Energy bounds for the spin-1 XXZ chain with random bonds

An infinite chain has spins Sₙ of length 1 (ħ = 1). A bond of type A adds SˣₙSˣₙ₊₁ + SʸₙSʸₙ₊₁ + 0.5 SᶻₙSᶻₙ₊₁ to H, and one of type B adds 0.5 (SˣₙSˣₙ₊₁ + SʸₙSʸₙ₊₁) + 0.25 SᶻₙSᶻₙ₊₁. Each site adds (Sᶻₙ)². Each bond is independently A with probability 1/4. Bound the ground-state energy per site, e.

Bounds are rounded outwards (lower ones down, upper ones up). Gaps and percentages come from the printed numbers.

Share each term equally among the windows of three spins that hold it. H is the sum of the windows' operators, so e is at least the mean of their lowest levels.

bonds | frequency | operator | lowest level
AA | 1/16 | 0.5 (Sˣ₁Sˣ₂ + Sʸ₁Sʸ₂) + 0.25 Sᶻ₁Sᶻ₂ + 0.5 (Sˣ₂Sˣ₃ + Sʸ₂Sʸ₃) + 0.25 Sᶻ₂Sᶻ₃ + (1/3) (Sᶻ₁)² + (1/3) (Sᶻ₂)² + (1/3) (Sᶻ₃)² | −0.9479
AB | 3/16 | 0.5 (Sˣ₁Sˣ₂ + Sʸ₁Sʸ₂) + 0.25 Sᶻ₁Sᶻ₂ + 0.25 (Sˣ₂Sˣ₃ + Sʸ₂Sʸ₃) + 0.125 Sᶻ₂Sᶻ₃ + (1/3) (Sᶻ₁)² + (1/3) (Sᶻ₂)² + (1/3) (Sᶻ₃)² | −0.6599
BA | 3/16 | 0.25 (Sˣ₁Sˣ₂ + Sʸ₁Sʸ₂) + 0.125 Sᶻ₁Sᶻ₂ + 0.5 (Sˣ₂Sˣ₃ + Sʸ₂Sʸ₃) + 0.25 Sᶻ₂Sᶻ₃ + (1/3) (Sᶻ₁)² + (1/3) (Sᶻ₂)² + (1/3) (Sᶻ₃)² | −0.6599
BB | 9/16 | 0.25 (Sˣ₁Sˣ₂ + Sʸ₁Sʸ₂) + 0.125 Sᶻ₁Sᶻ₂ + 0.25 (Sˣ₂Sˣ₃ + Sʸ₂Sʸ₃) + 0.125 Sᶻ₂Sᶻ₃ + (1/3) (Sᶻ₁)² + (1/3) (Sᶻ₂)² + (1/3) (Sᶻ₃)² | −1/3

So e ≥ −0.4943.

From above, cut the chain into blocks in symmetrized ground states, so that cut bonds average to zero. For example, open blocks have ground energies −0.851 for A, −0.250 for B, −2.346 for AAA, −1.810 for AAB, −1.887 for ABA, −1.308 for ABB, −1.283 for BAB and −0.733 for BBB. Cuts chosen from left to right, each after seeing the bonds of the longest allowed block and the next bond, give e ≤ −0.234 for blocks of up to 2 spins, −0.316 for 4, −0.338 for 6 and −0.349 for 8.

In the optimized lower bounds below, each window may pass to the next any operator on their common spins, which can beat the shares printed above. A gap is the distance to −0.349, as a fraction of that bound's depth below the infinite-temperature energy of 2/3.

spins | words | equal shares | gap | optimized | gap | time
3 | 4 | −0.4943 | 14% | −0.455 | 10% | 0.2 s
4 | 8 | −0.459 | 11% | −0.417 | 6.7% | 1 s

Hence −0.417 ≤ e ≤ −0.349. The lower bound comes from the optimized windows of four spins in this table, by a separate certificate that is not printed. As an uncertified estimate, a matrix-product state on a typical sample of 1500 bonds has −0.380 per site, which suggests that roughly 46% of this gap is the upper bound's.